Classical Heisenberg spins on the triangular lattice, with J₁, J₂, J₄ and J₅

The infinite triangular lattice consists of the integer points (x, y), with metric R² = x² + xy + y². Each site has a classical unit vector S in three dimensions, and H = Σ J Sᵢ·Sⱼ, counting each pair once, with couplings labelled by symmetry class.

class | R² | example | pairs per site
1 | 1 | (0,0) to (1,0) | 3
2 | 3 | (0,0) to (1,1) | 3
4 | 7 | (0,0) to (2,1) | 6
5 | 9 | (0,0) to (3,0) | 3

Bound the ground-state energy per site, E₀, for (J₁, J₂, J₄, J₅) = (−5, −1, 1, −1), (−5, 1, 3, −1), (12, 3, −1, −1) and (−5, 5, 4, 5).

Decimal bounds are rounded outwards (lower ones down, upper ones up). The field that saturates the spins is rounded up, and gaps come from the printed bounds.

The Luttinger–Tisza method relaxes |S| = 1 on every site to ⟨|S|²⟩ = 1 on average. The energy is then a quadratic form in Fourier modes, so E₀ ≥ min λ(k), where λ is Λ = ½ Σ J e^(ik·r), summed over the separations r. Here k·r = ux + vy.
Λ = J₁(cos u + cos(u−v) + cos v) + J₂(cos(2u−v) + cos(u+v) + cos(u−2v)) + J₄(cos(3u−v) + cos(3u−2v) + cos(2u+v) + cos(2u−3v) + cos(u+2v) + cos(u−3v)) + J₅(cos 3u + cos(3u−3v) + cos 3v)

Symmetric points of the zone give:
k₁ = (0°, 0°): 3J₁ + 3J₂ + 6J₄ + 3J₅
k₂ = (180°, 0°): −J₁ − J₂ − 2J₄ − J₅
k₃ = (−120°, 120°): (6J₂ + 6J₅ − 3J₁ − 6J₄)/2

For (−5, −1, 1, −1), in terms of each class's mean C = ⟨Sᵢ·Sⱼ⟩, the energy per site is E = −15C₁ − 3C₂ + 6C₄ − 3C₅ ≥ −27. A squared sum of the spins a, b, c, … of a cluster is never negative, and averaging it over the cluster's symmetry images constrains these means. Brackets give the classes of its pairs. Elaborate squares can do better than simple ones, but are listed only where they match the best bound from λ.
On the parallelogram a (−1,0), b (0,0), c (0,1), d (1,1) [ab, bc, cd in class 1; ac, bd in 2; ad in 4], ⟨|b + c − a − d|²⟩ = 4 − 2C₁ − 4C₂ + 2C₄, so L₁ = 2 − C₁ − 2C₂ + C₄ ≥ 0.
On the 4-site cluster a (0,0), b (3,0), c (0,1), d (1,1) [ac, cd in 1; ad, bd in 2; bc in 4; ab in 5], ⟨|b + c − a − d|²⟩ = 4 − 4C₁ + 2C₄ − 2C₅, so L₂ = 2 − 2C₁ + C₄ − C₅ ≥ 0.
On the sites of L₂, ⟨|b + 3c − 2a − 2d|²⟩ = 18 − 24C₁ + 4C₂ + 6C₄ − 4C₅, so L₃ = 9 − 12C₁ + 2C₂ + 3C₄ − 2C₅ ≥ 0. So E + 15 = (9/4)L₁ + (3/2)L₂ + (3/4)L₃ + (3/4)(1 − C₁) ≥ 0.
In floating point, λ = −15, 5, −3/2 at the symmetric points. The least found is −15, at k₁.
Collinear spins at azimuth k·r on the site at r, with k = (0°, 0°), all at polar angle 90° (as whenever none is given), have C = (1, 1, 1, 1) and E = −15. So E₀ = −15. Relative to the size of the upper bound, the gaps were 80% (bonds) and 0 (squares).

For (−5, 1, 3, −1), E = −15C₁ + 3C₂ + 18C₄ − 3C₅ ≥ −39.
On the centred triangle a (1,−1), b (−1,0), c (0,0), d (0,1) [ac, bc, cd in 1; ab, ad, bd in 2], L₄ = ⟨|a + b − 2c + d|²⟩ = 7 − 12C₁ + 6C₂ ≥ 0.
On (3,0), (0,1), (1,3) [all pairs in class 4], ⟨|a + b + c|²⟩ = 3 + 6C₄, so L₅ = 1 + 2C₄ ≥ 0.
On a (1,−1), b (0,0), c (1,0), d (2,0), e (3,0), f (0,2) [ab, ac, bc, cd, de in 1; ad, cf in 2; bd, bf, ce, df in a further class 3, with R² = 4; ae, af, ef in 4; be in 5], ⟨|a − b + c − d + e + f|²⟩ = 6 − 6C₁ + 6C₄ − 2C₅, so L₆ = 3 − 3C₁ + 3C₄ − C₅ ≥ 0. So E + 17 = (1/2)L₄ + (9/2)L₅ + 3L₆ ≥ 0.
Here λ = 3, −1, −3/2 at the symmetric points. A numerical search suggests the line k = (q, 0). Along it, with t = cos q, λ = 16t³ + 14t² − 14t − 13, which is least at t = 0.3221. The least found is −15.5222, at k = (71.2°, 0°). A grid of N steps along each reciprocal period misses at most B(2π/N)²/8, where B sums bounds on Λ's second derivatives in those phases. With B = 236, the grids N = 8, 64, 8192 (refined only where needed, in interval arithmetic) have the least λ = −13, −15.4929, −15.5222, and so prove E₀ ≥ −31.2, −15.78, −15.5223.
Coplanar spins with k = (71.2°, 0°) have C = (0.548177, −0.049253, −0.434315, −0.221947) and E ≤ −15.5222. So −15.5223 ≤ E₀ ≤ −15.5222. The gaps were 151% (bonds), 9.5% (squares) and 0.00064% (Luttinger–Tisza, all from the grid and rounding). The lower bound used only ⟨|S|²⟩ = 1, so it holds for every mode. The uniform mode has eigenvalue 3, so at magnetization M, E ≥ −15.5223 + 18.5223M², and a field h ≥ 37.05, which adds −hM, saturates the spins.

For (12, 3, −1, −1), E = 36C₁ + 9C₂ − 6C₄ − 3C₅ ≥ −54.
On the rhombus a (0,0), b (1,0), c (0,1), d (1,1) [ab, ac, bc, bd, cd in 1; ad in 2], ⟨|a + b + c + d|²⟩ = 4 + 10C₁ + 2C₂, so L₇ = 2 + 5C₁ + C₂ ≥ 0.
On the sites of L₄, ⟨|a + b + c + d|²⟩ = 4 + 6C₁ + 6C₂, so L₈ = 2 + 3C₁ + 3C₂ ≥ 0.
On a (0,−1), b (−1,0), c (1,0), d (2,0), e (1,1), f (0,2) [ab, cd, ce, de, ef in 1; ac, cf in 2; bc, df in 3; ad, ae, be, bf in 4; af, bd in 5], ⟨|c + d + e + f − a − b|²⟩ = 6 + 10C₁ − 8C₄ − 4C₅, so L₉ = 3 + 5C₁ − 4C₄ − 2C₅ ≥ 0. So E + 17 = (39/8)L₇ + (11/8)L₈ + (3/2)L₉ ≥ 0.
Here λ = 36, −12, −9 at the symmetric points. A numerical search suggests the line k = (q, 0). Along it, with t = cos q, λ = −16t³ + 2t² + 40t + 10, which is least at t = −0.8722. The least found is −12.7504, at k = (150.7°, 0°). With B = 176, the grids N = 8, 64, 8192 have the least λ = −12, −12.7462, −12.75035, and so prove E₀ ≥ −25.6, −12.96, −12.7504.
Coplanar spins with k = (150.7°, 0°) have C = (−0.248046, −0.407710, −0.129234, 0.308904) and E ≤ −12.7503. So −12.7504 ≤ E₀ ≤ −12.7503. The gaps were 324% (bonds), 33% (squares) and 0.00078% (Luttinger–Tisza, all from the grid and rounding).

For (−5, 5, 4, 5), E = −15C₁ + 15C₂ + 24C₄ + 15C₅ ≥ −69.
On a (1,−2), b (−1,0), c (0,0), d (2,0), e (0,1) [bc, ce in 1; ac, be, de in 2; ab, cd in 3; ad, ae in 4; bd in 5], L₁₀ = ⟨|a + b − c + d + e|²⟩ = 5 − 4C₁ + 2C₂ + 4C₄ + 2C₅ ≥ 0.
On a (2,−1), b (0,0), c (1,0), d (3,0), e (0,1), f (1,2) [ac, bc, be, ce in 1; ab, ad, ef in 2; ae, cd, cf, df in 3; af, bf, de in 4; bd in 5], ⟨|a + b − c + d + e + f|²⟩ = 6 − 4C₁ + 6C₂ + 6C₄ + 2C₅, so L₁₁ = 3 − 2C₁ + 3C₂ + 3C₄ + C₅ ≥ 0.
On (0,0), (3,0), (0,3) [all pairs in class 5], ⟨|a + b + c|²⟩ = 3 + 6C₅, so L₁₂ = 1 + 2C₅ ≥ 0. So E + 27 = (21/8)L₅ + (15/8)L₁₀ + (15/4)L₁₁ + (15/4)L₁₂ ≥ 0.
Here λ = 39, −13, 51/2 at the symmetric points. A numerical search suggests the line k = (2q, q). Along it, with t = cos q, λ = 160t⁶ + 128t⁵ − 176t⁴ − 80t³ + 16t² − 22t + 13, which is least at t = 0.7497. The least found is −25.0860, at k = (82.9°, 41.4°). With B = 484, the grids N = 8, 64, 8192 have the least λ = −24.2132, −25.0071, −25.0860, and so prove E₀ ≥ −61.6, −25.60, −25.0861.
Coplanar spins with k = (82.9°, 41.4°) have C = (0.54089, −0.04283, −0.36964, −0.49725) and E ≤ −25.0859. So −25.0861 ≤ E₀ ≤ −25.0859. The gaps were 175% (bonds), 7.6% (squares) and 0.00080% (Luttinger–Tisza, all from the grid and rounding).